# A lower bound from separate bonds, with squares for the couplings between them: 6 electrons in 5 orbitals of hydrogen peroxide with its O2–H4 bond stretched to 1.10 Å

Hydrogen peroxide (H₂O₂, SMILES OO, with its heavy atoms numbered from the left), with its O2–H4 bond stretched from 0.97 to 1.10 Å. Bond lengths in Å: O1–O2 1.42. We keep 6 electrons in 5 atom-centred combinations of RHF/cc-pVDZ orbitals, and freeze the other 12. They are 1 = sp(O2→H4), 2 = s(H4), 3 = sp(O1→O2), 4 = sp(O2→O1), 5 = p(O2). Only the Coulomb integrals (pp|qq) and the larger exchange integrals (pq|pq) are kept, and the mean field of the others is included in h. Off-diagonal elements of h that are smaller than 20 millihartree are dropped.

H = Σ h_pq E_pq + ½ Σ (pq|rs) (E_pq E_rs − δ_qr E_ps), where E_pq = a†_p↑ a_q↑ + a†_p↓ a_q↓. It is defined by these rounded integrals, in units of 5 millihartree, with h_pq = h_qp and (pq|rs) = (qp|rs) = (rs|pq). Any others are zero.
h11 = −829, h22 = −486, h33 = −546, h44 = −797, h55 = −741, h12 = −69, h13 = −20, h14 = −23, h23 = −11, h34 = −73
(11|11) = 204, (11|22) = 102, (11|33) = 80, (11|44) = 162, (11|55) = 155, (22|22) = 152, (22|33) = 55, (22|44) = 80, (22|55) = 81, (33|33) = 188, (33|44) = 99, (33|55) = 79, (44|44) = 189, (44|55) = 152, (55|55) = 158
(14|14) = 15, (15|15) = 14, (45|45) = 11

Proved bounds are rounded outwards, the gaps between them come from the printed numbers, and a number after “at most” is rounded up. Means, estimates and other approximate numbers below are rounded one at a time, so a list of them can miss its exact total in the last digit, and one that shows as zero may just be small. The bounds and gains that are used to compare choices come from unrounded coefficients, so a proof with rounded ones can differ from them. Choices that are combined are tuned again together, so their gains do not simply add.

The aim is to bound the lowest energy E of 6 electrons from below, while solving nothing larger than two orbitals. Write E12 for E_pq with p = 1 and q = 2, n1 = E11, T12 = E12 + E21, d1 = n1 (n1 − 1)/2 for double occupation, and |X|² = X†X.

An exchange integral K = (pq|pq) contributes −½ K n_p n_q − 2K S_p·S_q + K P_pq to H, where S_p is the spin in orbital p and P_pq = (E_pq² + E_qp²)/2 moves a pair. Between fragments, count its first term as part of the Coulomb repulsion.

## Choosing the fragments

Keep together pairs of orbitals that form bonds in the Hartree–Fock state, and give each fragment the number of electrons that it has there, rounded:
A: orbitals 1 and 2, joined by h12 = −69, with two electrons
B: orbitals 3 and 4, joined by h34 = −73, with two electrons
C: orbital 5, with two electrons
Solving each bond in the mean field of the rest gives occupations near m = (1.3, 0.7, 1, 1, 2). The potential that these put on each orbital from the other fragments is (530.5, 297, 300.5, 549.85, 474.6). Measure each fragment's excess of electrons Q, and each bond's dipole D, from them:
QA = n1 + n2 − 2, QB = n3 + n4 − 2, QC = n5 − 2
DA = (n1 − n2)/2 − 0.3, DB = (n3 − n4)/2

Then, with the mean field's double counting as the constant,
H = −1348.55 + HA + HB + HC + W − 20 T13 − 23 T14 − 11 T23 − 30 S1·S4 + 15 P14 − 28 S1·S5 + 14 P15 − 22 S4·S5 + 11 P45
HA = −298.5 n1 − 189 n2 + 204 d1 + 152 d2 + 102 n1 n2 − 69 T12
HB = −245.5 n3 − 247.15 n4 + 188 d3 + 189 d4 + 99 n3 n4 − 73 T34
HC = −266.4 n5 + 158 d5
W = 92.375 QA QB + 114.5 QA QC − 49.75 QA DB + 112.75 QB QC + 49.75 QB DA + 67 QC DA − 67.5 QC DB − 49.5 DA DB

## A trial state

Each bond's lowest singlet comes from a 3 × 3 matrix. With the electrons created in the order of their orbitals, up before down, the fragments' states are close to
φA = 50|20⟩ + 40|↑↓⟩ − 40|↓↑⟩ + 20|02⟩, with ⟨HA⟩ ≈ −504.80 and ⟨DA²⟩ ≈ 0.36
φB = 37|20⟩ + 50|↑↓⟩ − 50|↓↑⟩ + 37|02⟩, with ⟨HB⟩ ≈ −501.60 and ⟨DB²⟩ ≈ 0.35
φC = |2⟩, with ⟨HC⟩ ≈ −374.80
From the unrounded means, their product Φ has an energy of about −2729.76. Mixing in a little of what the couplings do to it, in amounts that are tuned numerically with the whole of H, gives
ψ = (1 + 0.12 DA DB + 0.06 E13 + 0.09 E14 + 0.02 E23 − 0.02 E24 + 0.04 E31 + 0.03 E32 + 0.02 E41 + 0.02 E42) Φ
and summing exactly over its determinants shows that E ≤ −2732.09.

## A first bound

Each T lies between −2 and 2, so the hops between fragments contribute at least −108. Each P_pq − 2 S_p·S_q is at least −1, as its two parts act on different occupations, so the exchange contributes at least −40. W has only cross terms, and since 2xy ≥ −x² − y², it becomes a sum of squares once enough of each Q² and D² is added. What is added is subtracted from that fragment's Hamiltonian. The amounts are tuned numerically. A Q² costs nothing so long as the fragment still prefers its own number of electrons, but a D² costs its mean value, so the tuning keeps those small.

Completing squares exactly, with the last Q eliminated, confirms that
W + 101.5 QA² + 101.5 QB² + 54.7 QC² + 36.2 DA² + 35.8 DB² ≥ 0.
Subtract from each fragment's Hamiltonian all the terms that were added for it to complete squares, and also μQ, with μ = −53, which changes nothing as the Q add up to zero. Its lowest levels with each number of electrons, rounded down, are then these.

| fragment | 0 | 1 | 2 | 3 | 4 |
| --- | --- | --- | --- | --- | --- |
| A | −515.26 | −492.34 | −518.40 | −481.34 | −514.26 |
| B | −512.00 | −482.78 | −515.26 | −482.93 | −512.30 |
| C | −324.80 | −374.10 | −374.80 | none | none |

Adding the lowest of each gives E ≥ −1348.55 − 108 − 40 − 518.4 − 515.26 − 374.8 = −2905.01.

The lower bound is at most 172.92 below the upper bound. Evaluating each nonnegative part in ψ shows where that slack lies.

| part | slack |
| --- | --- |
| the bound on the hops | 105.11 |
| the bound on the exchange | 40.01 |
| the quadratic form | 25.00 |
| fragment A, above its lowest level | 1.22 |
| fragment B, above its lowest level | 1.58 |
| fragment C, above its lowest level | 0.00 |

## What to improve

The couplings lower the energy from Φ to ψ by only about 2.33, as they act at second order, while this bound pays for them at first order. The cure is to use squares whose large part gives zero on Φ.

For the hops, it may help to use each bond's bonding and antibonding orbitals, which are nearly full and nearly empty unless the bond is stretched. Name them after the bond, with a star for antibonding. Before normalizing, simple ones are
A = (4, 3) and A* = (3, −4) on orbitals 1 and 2, with ⟨nA*⟩ ≈ 0.02 in φA
B = (1, 1) and B* = (1, −1) on orbitals 3 and 4, with ⟨nB*⟩ ≈ 0.04 in φB
Between the normalized orbitals, the hops are
−(205/√50) T(A, B) − (21/√50) T(A, B*) − (85/√50) T(A*, B) + (53/√50) T(A*, B*)

With the best coefficients, better squares would gain this much (computed, not proved).

| better squares for | gain |
| --- | --- |
| the hops as they stand | 26.22 |
| the hops in terms of bonding and antibonding orbitals | 95.12 |
| the exchange | 32.12 |
| the dipoles | 24.55 |

Combined with the exchange and the dipoles, the two ways of treating the hops would gain about 68.83 and 148.58 in all, when tuned together. Treat the hops in terms of bonding and antibonding orbitals, the exchange and the dipoles.

Besides rounding, two things can make a proof fall short: its tuning leaves safety margins, and it doesn't split a coupling between two fragments if either unrounded part would be under a fifth of it.

## Squares for the hops that Pauli's principle blocks

A hop τ T between two nearly full orbitals p and q can hardly act. Summing over spin, |α a_p† − τ a_q†|²/α = τ T_pq + α (2 − n_p) + (τ²/α)(2 − n_q), in which both new terms nearly vanish on Φ. Between two nearly empty orbitals, use |α a_p + τ a_q|²/α in the same way. With α tuned, and rounding up,
−(205/√50) T(A, B) + 30.8(2 − nA) + 27.29(2 − nB) ≥ 0
(53/√50) T(A*, B*) + 7.14 nA* + 7.87 nB* ≥ 0

## Squares for the charge transfer

Let [Q > 0] and [Q < 0] project on too many and too few electrons in the fragment of orbital p. Removing an electron from p either starts from Q > 0 or ends at Q < 0, so, summing over spin,
|α a_p [Q > 0] + τ a_q|²/α + |α′ a_p† [Q < 0] − τ a_q†|²/α′ = τ T_pq + α n_p [Q > 0] + (τ²/α) n_q + α′ (2 − n_p) [Q < 0] + (τ²/α′)(2 − n_q).
The terms with α and α′ act only on ionized fragments, whose levels have room to come down. A hop's coefficient can be split into a part τ for each of its ends, to use the room in both fragments. With tuned values, and rounding up,
−(21/√50) T(A, B*) + 2.52 nA [QA > 0] + 3.5 nB* + 28(2 − nA) [QA < 0] + 0.32(2 − nB*) ≥ 0
−(85/√50) T(A*, B) + 10.95 nB [QB > 0] + 13.2 nA* + 44.6(2 − nB) [QB < 0] + 3.24(2 − nA*) ≥ 0

## Squares for the exchange

The spin S_p of one orbital in a bond turns the bond's singlet into its triplet. So does the anti-Hermitian spin current S_pq − S_qp, where S_pq = ½ a_p† σ a_q with σ the Pauli matrices. A combination Y of the two annihilates the singlet if, apart from its sign, the current's coefficient is the covalent amplitude divided by the sum of the ionic ones. Rounding that gives
Y1 = S1 − 0.57(S12 − S21)
Y4 = S4 + 0.68(S34 − S43)

The spin of a filled or empty orbital gives zero on Φ as it is, so there Y_p = S_p. For a spin S_r in another fragment, summing over components, |α Y_p + ½ τ S_r|²/α = τ S_p·S_r + α |Y_p|² + (τ²/4α) S_r², and α can grow until an excited level of p's fragment comes down to its ground state. With tuned values, and rounding up,
−16 S1·S4 + 12.4|Y1|² + 5.17 S4² ≥ 0
−14 S1·S4 + 10.4|Y4|² + 4.72 S1² ≥ 0
−28 S1·S5 + 20.6|Y1|² + 9.52 S5² ≥ 0
−22 S4·S5 + 15.5|Y4|² + 7.81 S5² ≥ 0

Removing a pair from orbital p, with b_p = a_p↓ a_p↑, either starts from Q > 0 in its fragment or ends at Q < −1. With brackets for the projectors on these, and e_p = 1 − n_p + d_p for an empty orbital, the squares |α b_p [Q > 0] + τ b_q|²/α + |α′ b_p† [Q < −1] + τ b_q†|²/α′ give, after rounding up,
15 P14 + 21.1 d1 [QA > 0] + 10.67 d4 + 91 e1 [QA < −1] + 2.48 e4 ≥ 0
14 P15 + 10.49 e5 [QC < −1] + 18.7 e1 ≥ 0
11 P45 + 17.1 e5 [QC < −1] + 7.08 e4 ≥ 0

## Squares for the dispersion

Give half of each product of two dipoles to each of its bonds. The terms of W with a dipole are then Σ D V, where the fields are
VA = 49.75 QB + 67 QC − 24.75 DB
VB = −49.75 QA − 67.5 QC − 24.75 DA
D doesn't vanish on a bond's state φ, but the anti-Hermitian current E_pq − E_qp excites φ in nearly the same way. So R = D + y (E_pq − E_qp) nearly annihilates it, when y minimizes the length of Rφ:
RA = DA − 0.38(E12 − E21), with ⟨|RA|²⟩ ≈ 0.007 in φA
RB = DB − 0.37(E34 − E43), with ⟨|RB|²⟩ ≈ 0.000 in φB
The current drops out of the cross term of the square w |R + V/2w|² = w |R|² + D V + V²/4w, because it commutes with V. That replaces D V by −V²/4w, a polarization energy, and subtracts w |R|² from the bond's Hamiltonian. So w can grow until that brings one of the bond's other levels down to φ. Tuning all the coefficients together gives w = 66.3 for A and w = 92.2 for B. What is left of W is its terms with two Q, which we call W′.

## The improved bound

Completing squares exactly, with the last Q eliminated, confirms that
W′ − VA²/265.2 − VB²/368.8 + 60.2 QA² + 53.2 QB² + 77.4 QC² + 6.9 DA² + 10.3 DB² ≥ 0.
Subtract from each fragment's Hamiltonian all the terms that were added for it to complete squares, and also μQ, with μ = −17, which changes nothing as the Q add up to zero. Its lowest levels with each number of electrons, rounded down, are then these.

| fragment | 0 | 1 | 2 | 3 | 4 |
| --- | --- | --- | --- | --- | --- |
| A | −515.17 | −517.97 | −520.19 | −519.49 | −491.21 |
| B | −400.78 | −511.76 | −514.10 | −513.58 | −446.41 |
| C | −371.19 | −373.80 | −374.80 | none | none |

Adding the lowest of each gives E ≥ −1348.55 − 520.19 − 514.1 − 374.8 = −2757.64.

The lower bound is at most 25.55 below the upper bound. Evaluating each nonnegative part in ψ shows where that slack lies.

| part | slack |
| --- | --- |
| the squares for T(A, B) | 2.23 |
| the squares for T(A, B*) | 0.67 |
| the squares for T(A*, B) | 4.35 |
| the squares for T(A*, B*) | 0.59 |
| the squares for S1·S4 | 4.39 |
| the squares for P14 | 2.43 |
| the squares for S1·S5 | 0.02 |
| the squares for P15 | 1.23 |
| the squares for S4·S5 | 0.02 |
| the squares for P45 | 1.29 |
| the square with RA | 0.76 |
| the square with RB | 0.17 |
| the quadratic form | 4.74 |
| fragment A, above its lowest level | 1.91 |
| fragment B, above its lowest level | 0.73 |
| fragment C, above its lowest level | 0.00 |
| rounding of the total and of the rows above | 0.02 |

## Result

So −2757.64 ≤ E ≤ −2732.09 is proved for this Hamiltonian. The window is 25.55 wide (about 128 millihartree). Diagonalizing in floating point gives E ≈ −2732.66, which isn't part of the proof.

# The same method for 6 electrons in 5 orbitals of hydrogen peroxide with its O2–H4 bond stretched to 1.45 Å

Hydrogen peroxide (H₂O₂, SMILES OO, with its heavy atoms numbered from the left), with its O2–H4 bond stretched from 0.97 to 1.45 Å. Bond lengths in Å: O1–O2 1.42. We keep 6 electrons in 5 atom-centred combinations of RHF/cc-pVDZ orbitals, and freeze the other 12. They are 1 = sp(O2→H4), 2 = s(H4), 3 = sp(O1→O2), 4 = sp(O2→O1), 5 = p(O2). Only the Coulomb integrals (pp|qq) and the larger exchange integrals (pq|pq) are kept, and the mean field of the others is included in h. Off-diagonal elements of h that are smaller than 20 millihartree are dropped.

H = Σ h_pq E_pq + ½ Σ (pq|rs) (E_pq E_rs − δ_qr E_ps), where E_pq = a†_p↑ a_q↑ + a†_p↓ a_q↓. It is defined by these rounded integrals, in units of 5 millihartree, with h_pq = h_qp and (pq|rs) = (qp|rs) = (rs|pq). Any others are zero.
h11 = −762, h22 = −427, h33 = −542, h44 = −781, h55 = −725, h12 = −36, h13 = −13, h14 = −16, h23 = −7, h34 = −73
(11|11) = 179, (11|22) = 80, (11|33) = 79, (11|44) = 156, (11|55) = 149, (22|22) = 143, (22|33) = 49, (22|44) = 67, (22|55) = 67, (33|33) = 188, (33|44) = 99, (33|55) = 79, (44|44) = 190, (44|55) = 153, (55|55) = 160
(14|14) = 13, (15|15) = 11, (45|45) = 11

The aim is to bound the lowest energy E of 6 electrons from below, while solving nothing larger than two orbitals.

## Choosing the fragments

Keep together pairs of orbitals that form bonds in the Hartree–Fock state, and give each fragment the number of electrons that it has there, rounded:
A: orbitals 1 and 2, joined by h12 = −36, with two electrons
B: orbitals 3 and 4, joined by h34 = −73, with two electrons
C: orbital 5, with two electrons
Solving each bond in the mean field of the rest gives occupations near m = (1.2, 0.8, 1, 1, 2). The potential that these put on each orbital from the other fragments is (515.5, 250, 292, 528, 452.3). Measure each fragment's excess of electrons Q, and each bond's dipole D, from them:
QA = n1 + n2 − 2, QB = n3 + n4 − 2, QC = n5 − 2
DA = (n1 − n2)/2 − 0.2, DB = (n3 − n4)/2

Then, with the mean field's double counting as the constant,
H = −1271.6 + HA + HB + HC + W − 13 T13 − 16 T14 − 7 T23 − 26 S1·S4 + 13 P14 − 22 S1·S5 + 11 P15 − 22 S4·S5 + 11 P45
HA = −246.5 n1 − 177 n2 + 179 d1 + 143 d2 + 80 n1 n2 − 36 T12
HB = −250 n3 − 253 n4 + 188 d3 + 190 d4 + 99 n3 n4 − 73 T34
HC = −272.7 n5 + 160 d5
W = 86.125 QA QB + 105.25 QA QC − 44.25 QA DB + 113.25 QB QC + 56.25 QB DA + 76.5 QC DA − 68.5 QC DB − 52.5 DA DB

## A trial state

Each bond's lowest singlet comes from a 3 × 3 matrix. With the electrons created in the order of their orbitals, up before down, the fragments' states are close to
φA = 47|20⟩ + 50|↑↓⟩ − 50|↓↑⟩ + 20|02⟩, with ⟨HA⟩ ≈ −391.37 and ⟨DA²⟩ ≈ 0.29
φB = 37|20⟩ + 50|↑↓⟩ − 50|↓↑⟩ + 37|02⟩, with ⟨HB⟩ ≈ −511.78 and ⟨DB²⟩ ≈ 0.35
φC = |2⟩, with ⟨HC⟩ ≈ −385.40
From the unrounded means, their product Φ has an energy of about −2560.15. Mixing in a little of what the couplings do to it, in amounts that are tuned numerically with the whole of H, gives
ψ = (1 + 0.15 DA DB + 0.06 E13 + 0.11 E14 + 0.02 E23 + 0.03 E31 + 0.02 E32 + 0.02 E41) Φ
and summing exactly over its determinants shows that E ≤ −2562.30.

## A first bound

Each T lies between −2 and 2, so the hops between fragments contribute at least −72. Each P_pq − 2 S_p·S_q is at least −1, as its two parts act on different occupations, so the exchange contributes at least −35.

Completing squares exactly, with the last Q eliminated, confirms that
W + 74.4 QA² + 97 QB² + 62.5 QC² + 51.3 DA² + 32.6 DB² ≥ 0.
Subtract from each fragment's Hamiltonian all the terms that were added for it to complete squares, and also μQ, with μ = −49, which changes nothing as the Q add up to zero. Its lowest levels with each number of electrons, rounded down, are then these.

| fragment | 0 | 1 | 2 | 3 | 4 |
| --- | --- | --- | --- | --- | --- |
| A | −397.66 | −393.57 | −408.53 | −391.11 | −406.66 |
| B | −486.00 | −478.67 | −524.11 | −496.66 | −522.00 |
| C | −348.00 | −384.20 | −385.40 | none | none |

Adding the lowest of each gives E ≥ −1271.6 − 72 − 35 − 408.53 − 524.11 − 385.4 = −2696.64.

The lower bound is at most 134.34 below the upper bound.

| part | slack |
| --- | --- |
| the bound on the hops | 69.61 |
| the bound on the exchange | 35.00 |
| the quadratic form | 25.33 |
| fragment A, above its lowest level | 2.80 |
| fragment B, above its lowest level | 1.59 |
| fragment C, above its lowest level | 0.00 |
| rounding of the total and of the rows above | 0.01 |

## What to improve

The couplings lower the energy from Φ to ψ by only about 2.15, as they act at second order, while this bound pays for them at first order.

For the hops, it may help to use each bond's bonding and antibonding orbitals, which are nearly full and nearly empty unless the bond is stretched. Before normalizing, simple ones are
A = (4, 3) and A* = (3, −4) on orbitals 1 and 2, with ⟨nA*⟩ ≈ 0.09 in φA
B = (1, 1) and B* = (1, −1) on orbitals 3 and 4, with ⟨nB*⟩ ≈ 0.04 in φB
Between the normalized orbitals, the hops are
−(137/√50) T(A, B) − (9/√50) T(A, B*) − (59/√50) T(A*, B) + (37/√50) T(A*, B*)

With the best coefficients, better squares would gain this much (computed, not proved).

| better squares for | gain |
| --- | --- |
| the hops as they stand | 18.26 |
| the hops in terms of bonding and antibonding orbitals | 62.99 |
| the exchange | 24.67 |
| the dipoles | 23.84 |

Combined with the exchange and the dipoles, the two ways of treating the hops would gain about 52.45 and 98.91 in all, when tuned together. Treat the hops in terms of bonding and antibonding orbitals, the exchange and the dipoles.

## Squares for the hops that Pauli's principle blocks

With α tuned, and rounding up,
−(137/√50) T(A, B) + 14.61(2 − nA) + 25.7(2 − nB) ≥ 0
(37/√50) T(A*, B*) + 3.72 nA* + 7.38 nB* ≥ 0

## Squares for the charge transfer

With tuned values, and rounding up,
−(9/√50) T(A, B*) + 0.96 nA [QA > 0] + 1.7 nB* + 15(2 − nA) [QA < 0] + 0.11(2 − nB*) ≥ 0
−(59/√50) T(A*, B) + 11 nB [QB > 0] + 6.33 nA* + 34(2 − nB) [QB < 0] + 2.05(2 − nA*) ≥ 0

## Squares for the exchange

The spin S_p of one orbital in a bond turns the bond's singlet into its triplet. So does the anti-Hermitian spin current S_pq − S_qp, where S_pq = ½ a_p† σ a_q with σ the Pauli matrices. A combination Y of the two annihilates the singlet if, apart from its sign, the current's coefficient is the covalent amplitude divided by the sum of the ionic ones. Rounding that gives
Y1 = S1 − 0.75(S12 − S21)
Y4 = S4 + 0.68(S34 − S43)

With tuned values, and rounding up,
−26 S1·S4 + 19.7|Y4|² + 8.58 S1² ≥ 0
−17 S1·S5 + 8.75|Y1|² + 8.26 S5² ≥ 0
−5 S1·S5 + 2.5 S5² + 2.5 S1² ≥ 0
−22 S4·S5 + 17.3|Y4|² + 7 S5² ≥ 0

Removing a pair from orbital p, with b_p = a_p↓ a_p↑, either starts from Q > 0 in its fragment or ends at Q < −1. With brackets for the projectors on these, and e_p = 1 − n_p + d_p for an empty orbital, the squares |α b_p [Q > 0] + τ b_q|²/α + |α′ b_p† [Q < −1] + τ b_q†|²/α′ give
13 P14 + 15.3 d4 [QB > 0] + 11.05 d1 + 70 e4 [QB < −1] + 2.42 e1 ≥ 0
11 P15 + 4.19 e5 [QC < −1] + 28.9 e1 ≥ 0
4 P45 + 1.73 d4 [QB > 0] + 9.3 d5 + 56 e4 [QB < −1] + 0.29 e5 ≥ 0
7 P45 + 12.2 e5 [QC < −1] + 4.02 e4 ≥ 0

## Squares for the dispersion

The terms of W with a dipole are then Σ D V, where the fields are
VA = 56.25 QB + 76.5 QC − 26.25 DB
VB = −44.25 QA − 68.5 QC − 26.25 DA
D doesn't vanish on a bond's state φ, but the anti-Hermitian current E_pq − E_qp excites φ in nearly the same way. So R = D + y (E_pq − E_qp) nearly annihilates it, when y minimizes the length of Rφ:
RA = DA − 0.31(E12 − E21), with ⟨|RA|²⟩ ≈ 0.013 in φA
RB = DB − 0.37(E34 − E43), with ⟨|RB|²⟩ ≈ 0.000 in φB
Tuning all the coefficients together gives w = 62 for A and w = 96 for B.

## The improved bound

Completing squares exactly, with the last Q eliminated, confirms that
W′ − VA²/248 − VB²/384 + 55.8 QA² + 52.4 QB² + 79.5 QC² + 7 DA² + 18.4 DB² ≥ 0.
Subtract from each fragment's Hamiltonian all the terms that were added for it to complete squares, and also μQ, with μ = −28, which changes nothing as the Q add up to zero. Its lowest levels with each number of electrons, rounded down, are then these.

| fragment | 0 | 1 | 2 | 3 | 4 |
| --- | --- | --- | --- | --- | --- |
| A | −376.60 | −410.52 | −412.29 | −411.99 | −408.03 |
| B | −515.24 | −517.26 | −520.78 | −520.23 | −442.79 |
| C | −390.68 | −393.52 | −394.70 | none | none |

Adding the lowest of each gives E ≥ −1271.6 − 412.29 − 520.78 − 394.7 = −2599.37.

The lower bound is at most 37.07 below the upper bound.

| part | slack |
| --- | --- |
| the squares for T(A, B) | 2.27 |
| the squares for T(A, B*) | 0.26 |
| the squares for T(A*, B) | 2.91 |
| the squares for T(A*, B*) | 0.70 |
| the squares for S1·S4 | 4.23 |
| the squares for P14 | 3.39 |
| the squares for S1·S5 | 1.24 |
| the squares for P15 | 1.52 |
| the squares for S4·S5 | 0.03 |
| the squares for P45 | 10.03 |
| the square with RA | 1.19 |
| the square with RB | 0.11 |
| the quadratic form | 7.05 |
| fragment A, above its lowest level | 1.73 |
| fragment B, above its lowest level | 0.39 |
| fragment C, above its lowest level | 0.00 |
| rounding of the total and of the rows above | 0.02 |

## Result

So −2599.37 ≤ E ≤ −2562.30 is proved for this Hamiltonian. The window is 37.07 wide (about 185 millihartree). Diagonalizing in floating point gives E ≈ −2562.87, which isn't part of the proof.